A two-dimensional electron and a repulsive charge in a magnetic field: moment bounds

In effective atomic units H = ½(p + A)² + 1/r in the continuum plane, with A_φ = 0.25r and no spin. Enclose E, the lowest level that goes as e^(imφ) with m = −4.

Bounds are rounded outwards (lower ones down, upper ones up). Gaps and percentages come from the printed numbers.

The radial potential is 8/r² + 1/r − 1 + 0.03125r². Without the charge, the lowest radial function is g = r⁴ exp(−0.125r²), at 0.25. Write E = 0.25 − b. Then b < 0, and g as a trial gives b ≥ −0.243 > −0.25.

The true radial function ψ is positive, so μⱼ = ∫rʲgψ dr are moments of a positive measure. Testing the equation against rʲg gives (b + 0.25j)μⱼ₊₁ = −μⱼ + ½j(j + 8)μⱼ₋₁. From μ₀ = 1,
  μ₁ = −1/b
  μ₂ = (−μ₁ + (9/2)μ₀)/(b + 0.25) = (4 + 18b)/[b(1 + 4b)]
  μ₃ = (−μ₂ + 10μ₁)/(b + 0.5) = (−28 − 116b)/[b(1 + 4b)(1 + 2b)]
  μ₄ = (−μ₃ + (33/2)μ₂)/(b + 0.75) = (376 + 2180b + 2376b²)/[b(1 + 4b)(1 + 2b)(3 + 4b)]
  μ₅ = (−μ₄ + 24μ₃)/(b + 1) = (−2392 − 13220b − 13512b²)/[b(1 + 4b)(1 + 2b)(3 + 4b)(1 + b)]
  μ₆ = (−μ₅ + (65/2)μ₄)/(b + 1.25) = (58448 + 385160b + 646328b² + 308880b³)/[b(1 + 4b)(1 + 2b)(3 + 4b)(1 + b)(5 + 4b)]

So every Hankel determinant of the moments is positive. Each is cleared of positive factors here, and solved within the interval left so far.
  μ₀μ₂ − μ₁²: −1 + 18b² > 0, so b ≤ −0.23570.
  μ₁μ₃ − μ₂²: 3 + 13b − 37b² − 162b³ > 0, so b ≥ −0.23619.
  3×3, from μ₀ to μ₄: −26 − 83b + 1284b² + 5412b³ − 10128b⁴ − 65840b⁵ − 62208b⁶ > 0, so b ≤ −0.23605.
  3×3, from μ₁ to μ₅: −10 + 4431b + 49648b² + 115914b³ − 514344b⁴ − 2844280b⁵ − 4421552b⁶ − 2239488b⁷ > 0, so b ≥ −0.23607.
  4×4, from μ₀ to μ₆: 5852 + 314860b + 3944023b² + 14418200b³ − 55535376b⁴ − 597937792b⁵ − 1429036528b⁶ + 1945439744b⁷ + 17631683712b⁸ + 40663640064b⁹ + 46591915776b¹⁰ + 27031154688b¹¹ + 6306398208b¹² > 0, so b ≤ −0.23606.

To illustrate, take b a little off the final result. At b = −0.238, μ₁ to μ₃ are 4.20168, 24.8599 and 65.4842, and the matrix from μ₁ has pivots 4.20 and −82. At b = −0.234, μ₁ to μ₂ are 4.27350 and 14.1560, and the matrix from μ₀ has pivots 1.00 and −4.1. So both are excluded.

Exact root isolation continues this, with abs(b) taken at the last upper bound:
last moment | degree in b | b ≥ | b ≤ | gap/abs(b) | seconds
μ₂ | 2 | −0.2430 | −0.2357 | 0.031 | <0.001
μ₃ | 3 | −0.23619 | −0.23570 | 0.0021 | <0.001
μ₄ | 6 | −0.23619 | −0.23605 | 5.9e-4 | 0.002
μ₅ | 7 | −0.2360645 | −0.2360595 | 2.1e-5 | 0.004
μ₆ | 12 | −0.2360645 | −0.2360626 | 8.0e-6 | 0.006
μ₇ | 14 | −0.23606278 | −0.23606266 | 5.1e-7 | 0.007
So 0.48606266 ≤ E ≤ 0.48606278. First-order theory gives b ≈ −√0.25·Γ(9/2)/Γ(5) ≈ −0.24233, which overstates the repulsion by 2.7%.